Li²⁺ in a spherical cavity with a harmonic potential: Temple and Lehmann bounds

In atomic units, H = −½∇² − 3/r + 32r² acts in the 3D continuum region r < 0.5, with ψ = 0 at r = 0.5. Enclose E, the lowest level with ℓ = 0. Levels are counted within that sector.

Bounds, including intermediate ones, are rounded outwards (lower ones down, upper ones up). Gaps and percentages come from the printed numbers.

If E < ρ ≤ E₂, the second level, then (H − E)(H − ρ) ≥ 0. That gives Temple's E ≥ ⟨H⟩ − variance/(ρ − ⟨H⟩) whenever ⟨H⟩ < ρ. The term 32r² is at least 0. Removing the wall at r = 0.5 lowers every level, to the Coulomb level n = 2, so E₂ ≥ −3²/(2·2²) = −1.125. A share 0.24 of the kinetic energy holds −3/r above its level n = 1, −4.5/0.24. The other 0.76 sees the empty cavity, whose second level exceeds 78.95, so E₂ ≥ 0.76·78.95 − 4.5/0.24 ≥ 41.25. The tangent 3/r ≤ (3/32)/r² + 24 turns the empty cavity's Bessel order 1/2 into 1/4. That function's second positive zero exceeds 5.906, so E₂ ≥ 5.906²/0.5 − 24 ≥ 45.76. Rounding down, take ρ = 45.

Put r = ½x and write the radial function as f(x). On 0 < x < 1,
  Hf = [−2x f″ − 4f′ − (6 − 8x³)f]/x.
The measure is x² dx, and f needs f(1) = 0. The first three basis functions are
  f₁ = 1 − x,  Hf₁ = −2/x + 6 + 8x² − 8x³
  f₂ = x − x²,  Hf₂ = −4/x + 6 + 6x + 8x³ − 8x⁴
  f₃ = x² − x³,  Hf₃ = −12 + 18x + 6x² + 8x⁴ − 8x⁵
i, j | ⟨fᵢ, fⱼ⟩ | ⟨fᵢ, Hfⱼ⟩ | ⟨Hfᵢ, Hfⱼ⟩
1, 1 | 1/30 | 17/70 | 1844/315
1, 2 | 1/60 | 19/105 | 2813/315
2, 2 | 1/105 | 25/126 | 7522/495
1, 3 | 1/105 | 83/630 | 30808/3465
2, 3 | 1/168 | 52/315 | 18031/1155
3, 3 | 1/252 | 421/2772 | 94372/5005

Alone, f₁ has ⟨H⟩ = 51/7 ≈ 7.286 and variance 122.54. Subtracting 122.54/37.714 ≈ 3.249 gives E ≥ 4.03.
The 2×2 secular equation 21ε² − 1532ε + 8172 = 0 has roots 5.7945 and 67.158 (rounded up), so E ≤ 5.7945. Lehmann's vector, which maximizes the Temple bound, is near
  f = 11f₁ − 6f₂ = 11 − 17x + 6x²,
  Hf = 2/x + 30 − 36x + 88x² − 136x³ + 48x⁴,
with ⟨H⟩ = 2655/457 ≈ 5.8096 and variance 1.449. Subtracting 1.449/39.19 ≈ 0.0370 gives E ≥ 5.7726.
The 3×3 secular equation 99ε³ − 25023ε² + 1312944ε − 6786008 = 0 has roots 5.7937, 65.031 and 181.94 (rounded up), so E ≤ 5.7937. Lehmann's vector is near
  f = 36f₁ − 20f₂ + f₃ = 36 − 56x + 21x² − x³,
  Hf = 8/x + 84 − 102x + 294x² − 448x³ + 168x⁴ − 8x⁵,
with ⟨H⟩ ≈ 5.8212 and variance 1.930. Subtracting 1.930/39.18 ≈ 0.0493 gives E ≥ 5.7719.

More polynomials close the gap, which is given relative to Δ = E₂ − E ≈ 56.6:
functions | Ritz upper | Temple with Ritz's vector | Lehmann lower | gap/Δ | seconds
1 | 7.3 | 4.0 | 4.0 | 0.058 | 0.001
2 | 5.795 | 5.741 | 5.773 | 3.9e-4 | 0.002
3 | 5.794 | 5.750 | 5.774 | 3.5e-4 | 0.003
4 | 5.790859 | 5.790734 | 5.790799 | 1.1e-6 | 0.004
6 | 5.79085623 | 5.79085447 | 5.79085545 | 1.4e-8 | 0.006

The lower bound that each floor gives, with three functions (the last is min Hψ/ψ for a polynomial with one node):
floor | ρ | Lehmann
free atom | −1.125 | no bound
shared kinetic energy | 41.25 | 5.7701
inverse-square tangent | 45.76 | 5.7749
local energy | 62.4 | 5.7900
At ρ = 45, raising the lower bound from 5.774 to 5.79085545 closes 84% of the 3-function gap.

Local-energy bounds on the same level as the outer wall moves:
outer wall's r | lower | upper
0.35 | 19.256 | 19.257
0.45 | 8.507 | 8.508
0.5 | 5.790 | 5.791
0.65 | 2.006 | 2.007